Proving the ground-state spin of a dimer of corner-sharing t₂g ions with six electrons as Hund's coupling varies

The cluster has six orbitals and six electrons, with model parameters in eV:
- ion A: orbitals xz, yz and xy at ε = 0, with yz and xy raised by 0.5; U = 2.5, J = 0.5
- ion B: orbitals xz, yz and xy at ε = −2, with yz and xy raised by 0.5; U = 2.5, J = 0.5
Each atom has Σ εᵢnᵢ + U Σ nᵢ↑nᵢ↓, plus Kanamori's (U − 5J/2)nᵢnⱼ − 2J Sᵢ·Sⱼ + J(c†ᵢ↑c†ᵢ↓cⱼ↓cⱼ↑ + h.c.) for each pair of its orbitals. The hopping −t Σσ (c†ᵢσ cⱼσ + h.c.) has t = 0.5 for A(xz)–B(xz) and A(yz)–B(yz).

Let H(λ) be this Hamiltonian with J multiplied by λ. E(S) is the finite model's lowest energy with six electrons and total spin S. Which spin is lowest at each point of 0.2 ≤ λ ≤ 0.6?

Lower bounds are rounded down, intervals where the spin is proved are rounded inwards, and those that contain a crossing outwards. Percentages come from the printed intervals.

Values on a grid prove nothing in between, but each E is a minimum of functions linear in λ, and so is concave. It therefore lies above the chord through any two lower bounds, between their points, and below the straight line ⟨H(λ)⟩ of any one trial state, whose slope is that state's energy of the J terms per unit λ. The lower bounds below come from verified Cholesky factorizations (the numbers of multiplets are 175 for S = 0 and 189 for S = 1; 0.1 s in all), and the lines from the lowest state at each point, rounded upwards.

λ | E(0) ≥ | line above E(0) | E(1) ≥ | line above E(1) | other spins ≥
0.2 | 8.2833 | 9.8662 − 7.9137λ | 8.2634 | 9.6249 − 6.8069λ | 8.4594
0.23 | 8.0445 | 9.8865 − 8.0083λ | 8.0585 | 9.634 − 6.8493λ | 8.2367
0.3 | 7.4772 | 9.9342 − 8.1897λ | 7.5289 | 9.9283 − 7.9979λ | 7.7154
0.6 | 4.9507 | 10.0989 − 8.5802λ | 5.0307 | 10.1645 − 8.5561λ | 5.2664

The lines above E(0) from λ = 0.3 and 0.6 meet at λ ≈ 0.421767, at a height of 6.4801. The nearest rival chord, under E(1), is at 6.5149 there and clears both ends too, so S = 0 on that whole interval. Between λ = 0.2 and 0.23, the chord under E(0) minus the line 9.6249 − 6.8069λ above E(1) goes from 0.01978 to −0.014813, which gives S = 1 from 0.2 up to 0.217. Between λ = 0.23 and 0.2, the chord under E(1) minus the line 9.8865 − 8.0083λ above E(0) goes from 0.013909 to −0.02144, which gives S = 0 from 0.23 down to 0.2182. The points were chosen one at a time, each near the middle of a long stretch that was still open. Using every interval's chords and the lines from its two ends, they decide this much:

point added | proved | share of the range left open
0.2 and 0.6 | S = 1 on (0.2, 0.212); S = 0 on (0.44, 0.6) | 57%
0.3 | S = 1 on (0.2, 0.215); S = 0 on (0.236, 0.6) | 5.3%
0.23 | S = 1 on (0.2, 0.2172); S = 0 on (0.2182, 0.6) | 0.25%

The triplet and the singlet cross somewhere in 0.2172 ≤ λ ≤ 0.2182. At λ = 0.23 their lines' slopes are −6.8493 and −8.0083, so raising λ favours the singlet.